One electron on the bare nuclei of C₄H₉OP (SMILES OCC1(P)CC1)

The 15 nuclei of C₄H₉OP are fixed by this idealized Z-matrix, in bohr and degrees:
O1
C2 O1 2.7
C3 C2 2.85 O1 110
P4 C3 3.55 C2 116 O1 70
C5 C3 2.85 C2 119 O1 −145
C6 C5 2.85 C3 60 C2 110
H7 O1 1.85 C2 106 C3 −45
H8 C2 2.05 O1 108 H7 −170
H9 C2 2.05 O1 109 H7 75
H10 P4 2.65 C3 98 C2 75
H11 P4 2.65 C3 99 C2 170
H12 C5 2.05 C3 119 C6 −105
H13 C5 2.05 C3 120 C6 105
H14 C6 2.05 C3 118 C5 110
H15 C6 2.05 C3 120 C5 −105
One nonrelativistic electron in ℝ³ has H = −½Δ − Σ Zᵢ/rᵢ in atomic units. We enclose the deepest levels of this ion, C₄H₉OP⁵⁵⁺.

Bounds are rounded outwards (lower ones down, upper ones up). Percentages come from the printed numbers.

Near a nucleus Z, the other 14 attract by Φ + U₁ + U₂ + …, where the multipole Uₗ has the angular mean square (Mₗrˡ)²/(2l+1), so M₁ is the field. Its 1s level should be near e = −Z²/2 − Φ. Distances are shown rounded, but all sums use them unrounded.
O1: Φ = 6/2.7 + 6/4.55 + 15/6.28 + 6/7.04 + 6/6.03 + 1/1.85 + 1/3.86 + 1/3.89 + 1/7.53 + 1/8.47 + 1/7.62 + 1/8.76 + 1/5.94 + 1/7.42 ≈ 9.633, so e ≈ −41.633. The fields, 0.82 from C2, 0.38 from P4, 0.29 from H7, 0.29 from C3 and 10 more, combine to M₁ = 1.79; M₂ = 0.346 and M₃ = 0.162.
P4: Φ = 8/6.28 + 6/5.44 + 6/3.55 + 6/5.43 + 6/5.40 + 1/5.22 + 1/7.27 + 1/5.64 + 2×1/2.65 + 1/7.23 + 1/5.59 + 1/7.15 + 1/5.55 ≈ 8.182, so e ≈ −120.682. The fields, 0.48 from C3, 0.21 from C6, 0.20 from C5, 0.20 from C2 and 10 more, combine to M₁ = 1.25; M₂ = 0.180 and M₃ = 0.061.

Cutting space into disjoint balls and their exterior, with Neumann conditions, lowers every level. For a nucleus alone in a ball of radius d, the slopes of hydrogen's regular s and p solutions at Zd give floors, in units of Z²: P (d = 1) has its first two levels above −0.501×225 and −0.126×225; O (d = 1) has its first two levels above −0.501×64 and −0.159×64; C (d = 0.7) has no level under −0.522×36; H (d = 0.5) has no level under −3.056. In P4's ball the others attract by at most Σ Z/(distance − 1) ≈ 8/5.28 + 6/4.44 + 6/2.55 + 6/4.43 + 6/4.40 + 1/4.22 + 1/6.27 + 1/4.64 + 2×1/1.65 + 1/6.23 + 1/4.59 + 1/6.15 + 1/4.55, which rounds up to 10.6. The exterior's potential is harmonic, so it is lowest on some ball's surface. For each ball, here are that attraction, the floors under its first two levels, and the floor under the potential on its surface.
ball | others | first | second | surface
O1 | 13.1 | −45.2 | −23.3 | −21.1
C2 | 15.8 | −34.6 | – | −24.4
C3 | 18.2 | −37.0 | – | −26.8
P4 | 10.6 | −123.4 | −39.0 | −25.6
C5 | 14.5 | −33.3 | – | −23.1
C6 | 14.7 | −33.5 | – | −23.3
H7 (the worst H) | 15.8 | −18.9 | – | −17.8
So at most 2 levels lie under ρ = −39, set by P4's second level, and the ground energy is at least −123.4, against −1568 for the united atom. The balls tried give no ρ a full hartree above the 1s levels of C, so those aren't enclosed.

With that count, Temple's lower bound lies about σ²/(−39 − e) under the energy of a trial function with variance σ². A plain 1s has σ² ≈ M₁²/Z² + 9M₂²/2Z⁴ + 45M₃²/Z⁶. The factor 1 + Σ Uₗ(1/(lZ²) + r/((l+1)Z)), over l ≤ L, cancels those multipoles and gains about 9M₁²/4Z⁴ + 15M₂²/2Z⁶ + 525M₃²/8Z⁸.
O1: σ² ≈ 1.79²/64 + 0.346²/910 + 0.162²/5825 ≈ 0.050, and with every remainder bounded it is at most 0.051, costing 0.051/2.63 = 0.019. Polarizing gains 0.0018 + 3.4×10⁻⁶ + 1.0×10⁻⁷, and leaves σ² ≤ 0.00022, 3.0×10⁻⁵, 2.4×10⁻⁵ for L = 1, 2, 3.
P4: σ² ≈ 1.25²/225 + 0.180²/11250 + 0.061²/253125 ≈ 0.0069, and with every remainder bounded it is at most 0.0070, costing 0.0070/81.7 = 8.6×10⁻⁵. Polarizing gains 6.9×10⁻⁵ + 2.1×10⁻⁸ + 9.5×10⁻¹¹, and leaves σ² ≤ 3.4×10⁻⁶, 5.1×10⁻⁸, 3.6×10⁻⁸ for L = 1, 2, 3.

Lehmann's method treats the 2 functions together: if (H−λ)(H−ρ) is negative on the span of m of them, m levels lie between λ and ρ. Terms between sites are bounded by Cauchy–Schwarz. This and Ritz's upper bounds take 0.3 s of interval arithmetic. The table has each level's enclosure without polarization, its widths before rounding as L grows, and the best enclosure.
level | near | L=0 | widths at L=1, 2, 3 | best | width/Φ
1 | P4 | [−120.681597, −120.681510] | 4×10⁻⁸, 6×10⁻¹⁰, 4×10⁻¹⁰ | [−120.681579885, −120.681579884] | 1×10⁻⁸%
2 | O1 | [−41.653, −41.632] | 8×10⁻⁵, 1×10⁻⁵, 8×10⁻⁶ | [−41.634675, −41.634666] | 9×10⁻⁵%

To more digits O1's e is in [−41.6329055, −41.6329054], so level 2 lies between 0.00176 and 0.00177 below it. The balls' −123.4 was 2.3% too low.